A donor with 61 nuclei, in a field

An electron spin 1/2 has H = 90 Sᶻ + Σ A S·I (model values, MHz) with 1 × ⁷⁵As (I = 3/2, A = 12), 12 × ²⁹Si (I = 1/2, A = 10), 24 × ²⁹Si (I = 1/2, A = 5) and 24 × ²⁹Si (I = 1/2, A = 3). Bound the lowest energy E at M = Sᶻ + Σ Iᶻ = −19, 0 and 16.

Bounds are rounded outwards (lower ones down, upper ones up), and the pieces' minima and the coefficients in Hψ/ψ are rounded down. Gains and percentages come from the printed bounds.

A star of bonds has no sign problem, so by Perron–Frobenius each group's total spin K is maximal in the lowest state, K = (3/2, 6, 12, 12). Give each a piece A S·K + βSᶻ − μm, with m = Sᶻ + Kᶻ. These sum to H − μM if Σβ = 90 + 3μ, and then E ≥ μM + the sum of their minima. Their lower Breit–Rabi levels are −A/4 − μm − ½√(A²(K+½)² + 2Aβm + β²), or AK/2 ± β/2 − μm in the stretched states m = ±(K+½). With μ = 0, β = (43, 36, 7, 4) gives E ≥ −32.399 − 51.186 − 35.748 − 21.355 = −140.688 at every M.

Barta's bound is E ≥ min Hψ/ψ for any ψ > 0, with the off-diagonal elements made negative. View a group as 2K qubits with n up, and take ψ = Π zⁿ. To the diagonal energy, flip-flops add −Σ|A|z(2K − n)/2 with the electron up, and −Σ|A|n/(2z) with it down.

M = −19. The basis state Sᶻ = −1/2, Kᶻ = (3/2, 4, −12, −12) gives E ≤ −(90 + 12×3/2 + 10×4 − 5×12 − 3×12)/2 = −26. With μ = −1.6 the minima are:
  A = 12, β = 6.2, at m = 0: −3 − ½√(24² + 6.2²) ≥ −15.394
  A = 10, β = 20, at m = −3/2: −2.5 − 2.4 − ½√(65² − 600 + 20²) ≥ −36.622
  A = 5, β = 33, at m = −15/2: −1.25 − 12 − ½√(62.5² − 2475 + 33²) ≥ −38.352
  A = 3, β = 26, at m = −19/2: −0.75 − 15.2 − ½√(37.5² − 1482 + 26²) ≥ −28.200
So E ≥ −15.394 − 36.622 − 38.352 − 28.200 + 30.4 = −88.168. With z = (0.98, 0.78, 0.28, 0.15), Hψ/ψ is at least:
  electron up, Σn = 12: −128.64 + 11.88n₁ + 8.9n₂ + 3.2n₃ + 1.725n₄, least at (0, 0, 0, 12): −107.94
  electron down, Σn = 13: 42 − 12.123n₁ − 11.411n₂ − 11.429n₃ − 11.5n₄, least at (3, 0, 0, 10): −109.369
So E ≥ −109.369 by Barta. Diagonalizing 629 states certifies [−76.197, −76.196], with ⟨Kᶻ⟩ ≈ (−0.42, −2.02, −7.17, −9.39).

M = 0. The basis state Sᶻ = −1/2, Kᶻ = (3/2, 6, 5, −12) gives E ≤ −(90 + 12×3/2 + 10×6 + 5×5 − 3×12)/2 = −78.5. With μ = −1.2 the minima are:
  A = 12, β = 5, at m = 0: −3 − ½√(24² + 5²) ≥ −15.258
  A = 10, β = 17, at m = 3/2: −2.5 + 1.8 − ½√(65² + 510 + 17²) ≥ −36.141
  A = 5, β = 33.4, at m = −1/2: −1.25 − 0.6 − ½√(62.5² − 167 + 33.4²) ≥ −36.689
  A = 3, β = 31, at m = −9/2: −0.75 − 5.4 − ½√(37.5² − 837 + 31²) ≥ −25.710
So E ≥ −15.258 − 36.141 − 36.689 − 25.710 = −113.798. With z = (1.4, 1.4, 1.4, 1), Hψ/ψ is at least:
  electron up, Σn = 31: −271.2 + 14.4n₁ + 12n₂ + 6n₃ + 3n₄, least at (0, 0, 7, 24): −157.2
  electron down, Σn = 32: 42 − 10.286n₁ − 8.572n₂ − 4.286n₃ − 3n₄, least at (3, 12, 17, 0): −164.584
So E ≥ −164.584 by Barta. Diagonalizing 2252 states certifies [−103.779, −103.778], with ⟨Kᶻ⟩ ≈ (0.61, 2.21, 1.08, −3.63).

M = 16. The basis state Sᶻ = −1/2, Kᶻ = (3/2, 6, 12, −3) gives E ≤ −(90 + 12×3/2 + 10×6 + 5×12 − 3×3)/2 = −109.5. With μ = −0.9 the minima are:
  A = 12, β = 11, at m = 1: −3 + 0.9 − ½√(24² + 264 + 11²) ≥ −17.600
  A = 10, β = 13.3, at m = 7/2: −2.5 + 3.15 − ½√(65² + 931 + 13.3²) ≥ −35.864
  A = 5, β = 29, at m = 13/2: −1.25 + 5.85 − ½√(62.5² + 1885 + 29²) ≥ −36.120
  A = 3, β = 34, at m = 7/2: −0.75 + 3.15 − ½√(37.5² + 714 + 34²) ≥ −26.220
So E ≥ −17.600 − 35.864 − 36.120 − 26.220 − 14.4 = −130.204. With z = (2.21, 2.5, 5.99, 10.7), Hψ/ψ is at least:
  electron up, Σn = 47: −976.38 + 19.26n₁ + 17.5n₂ + 17.475n₃ + 17.55n₄, least at (0, 12, 24, 11): −153.93
  electron down, Σn = 48: 42 − 8.715n₁ − 7n₂ − 2.918n₃ − 1.641n₄, least at (3, 12, 24, 9): −152.946
So E ≥ −153.93 by Barta. Diagonalizing 936 states certifies [−120.975, −120.974], with ⟨Kᶻ⟩ ≈ (1.15, 4.49, 7.35, 3.43).

Each bound's distance from the upper end of E's enclosure, relative to that end's gain below the basis state. The last two bounds optimize a log ψ that is quadratic in the n's:
M | gain | pieces | Barta | quadratic, lower | quadratic, upper
−19 | 50.196 | 24% | 66% | −76.35 (0.31%) | −76.196 (<0.01%)
0 | 25.278 | 40% | 241% | −104.80 (4.0%) | −103.775 (0.012%)
16 | 11.474 | 80% | 287% | −123.90 (26%) | −120.964 (0.087%)